Ground state of 17 particles with the Yukawa repulsion exp(−2r)/r in a 2D quartic trap

17 identical classical particles move in 2 dimensions, each with the energy U = ρ⁴/4 at distance ρ from the centre. Each of the 136 pairs adds v = exp(−2r)/r, with r the straight-line distance. Enclose the lowest energy E₀ over all configurations.

Bounds are rounded outwards (lower ones down, upper ones up). Gaps come from the printed bounds.

The tangent in r² at r = 1.49 gives v ≥ 0.10192 − 0.030557r² (rounded outwards). As Σ_pairs r² ≤ 17 Σρ², each particle is left with U − 0.519469ρ² ≥ −0.26985, and E₀ ≥ 9.2. A regular 17-gon at ρ = 1.26 has the distances 0.463, 0.91, 1.327, 1.698, 2.011, 2.256, 2.424, 2.509. Unrounded, they give v = 0.855, 0.178, 0.0531, 0.0197, 0.00891, 0.00487, 0.00324, 0.00264, with U = 0.6301, so E₀ ≤ 29.85.

The best of 600 numerical descents (one mirror line), with its particles grouped by ρ, and with distances and energies from the unrounded positions:
particles | ρ | azimuths φ (°) | nearest r | ΣU | Σv within
1 | 0.005 | 147 | 0.705 | 1×10⁻¹⁰ | 0
5 | 0.709 | 38 111 183 256 327 | 0.68 to 0.69 | 0.316 | 1.383
11 | 1.28 to 1.38 | 0 32 66 97 131 163 197 228 262 294 327 | 0.68 to 0.74 | 8.774 | 3.805
Pairs between rows add 1.708 (1 with 2), 0.574 (1 with 3), 5.632 (2 with 3). The total, verified and rounded up, gives E₀ ≤ 22.193.

Let K(x, x′) = Σ_m K_m(ρ, ρ′) cos m(φ − φ′). If each K_m is a positive semidefinite form in a few functions of ρ, then Σ_ij K, with i = j included, is a sum of squares. Subtracting it and sharing the one-body terms among the pairs gives E₀ ≥ 136 min [v − 2K(x, x′) + W(x) + W(x′)] with W = [U − K(x, x)]/16. With functions adapted to the trial configuration above, a semidefinite program picks K at sampled positions, and the minimum is then bounded rigorously on small cells, and far out by the growth of U. Its dual, the relaxed optimum, is a pair distribution that no configuration need have. The table gives its (uncertified) particle count and mean ρ in zones cut midway between the rows above. Gaps are relative to 17a|v′(a)| = 14.8, with a = 0.690 the median nearest distance.
functions for m = 0, 1, … | relaxed optimum | lower bound | gap | seconds
3 2 1 1 | 0.07 at 0.17, 4.59 at 0.68, 12.34 at 1.21 | 16.67 | 37% | 4.5
4 2 2 2 1 1 | 1.44 at 0.23, 1.8 at 0.58, 13.76 at 1.22 | 19.10 | 21% | 7.7
5 4 3 3 2 2 1 1 1 1 | 0.16 at 0.09, 4.79 at 0.6, 12.05 at 1.29 | 21.671 | 3.5% | 5.8
7 5 5 4 4 4 3 3 2 2 2 1 1 1 | 0.67 at 0.09, 5.18 at 0.68, 11.15 at 1.33 | 22.127 | 0.45% | 8.1
9 8 7 7 6 6 5 5 4 4 4 3 3 2 2 2 1 1 1 | 0.54 at 0.01, 5.28 at 0.67, 11.18 at 1.33 | 22.161 | 0.22% | 19

A harmonic costs nothing on a thin ring where its own sum vanishes. On the trial's largest row, the unrounded angles give Σ_ij cos m(φ − φ′) = 4×10⁻⁵, 5×10⁻⁶, 7×10⁻⁷, 2×10⁻⁵, 0.11, 0.16, 0.0001, 8×10⁻⁶, 9×10⁻⁵, 0.01, 119.92, 0.002, 0.0002, 8×10⁻⁶ for m = 1 to 14. Of the best kernel's gap of 0.032 (with shares from unrounded values), 25% is the trial's Σ_ij K, led by m = 6 (8%), m = 0 (7%) and m = 5 (5%). Passing from sampled positions to whole cells loses 36%, and the rest is pairs above the minimum.

The number n of particles with ρ < 0.375 is 1 in the trial and 0.54 in the best kernel's relaxed optimum. Once n is fixed, pairs with two, one or no particles there can have separate minima. For n = 1 a new kernel gives 16 × 0.1656475 + 120 × 0.1626389 ≥ 22.167. One more kernel is made for n = 0 and one for n = 2 to 17 together (53 s in all), and each n takes the best bound from any kernel, the earlier ones included:
n | E, at least
0 | 22.170
1 | 22.167
2 | 22.283
3 | 22.444
4 to 17 | 22.617
Bounds above 22.193 rule out all but n = 0 and 1 for a ground state. In all, 22.167 ≤ E₀ ≤ 22.193, a gap of 0.18% against the tangent's 88%.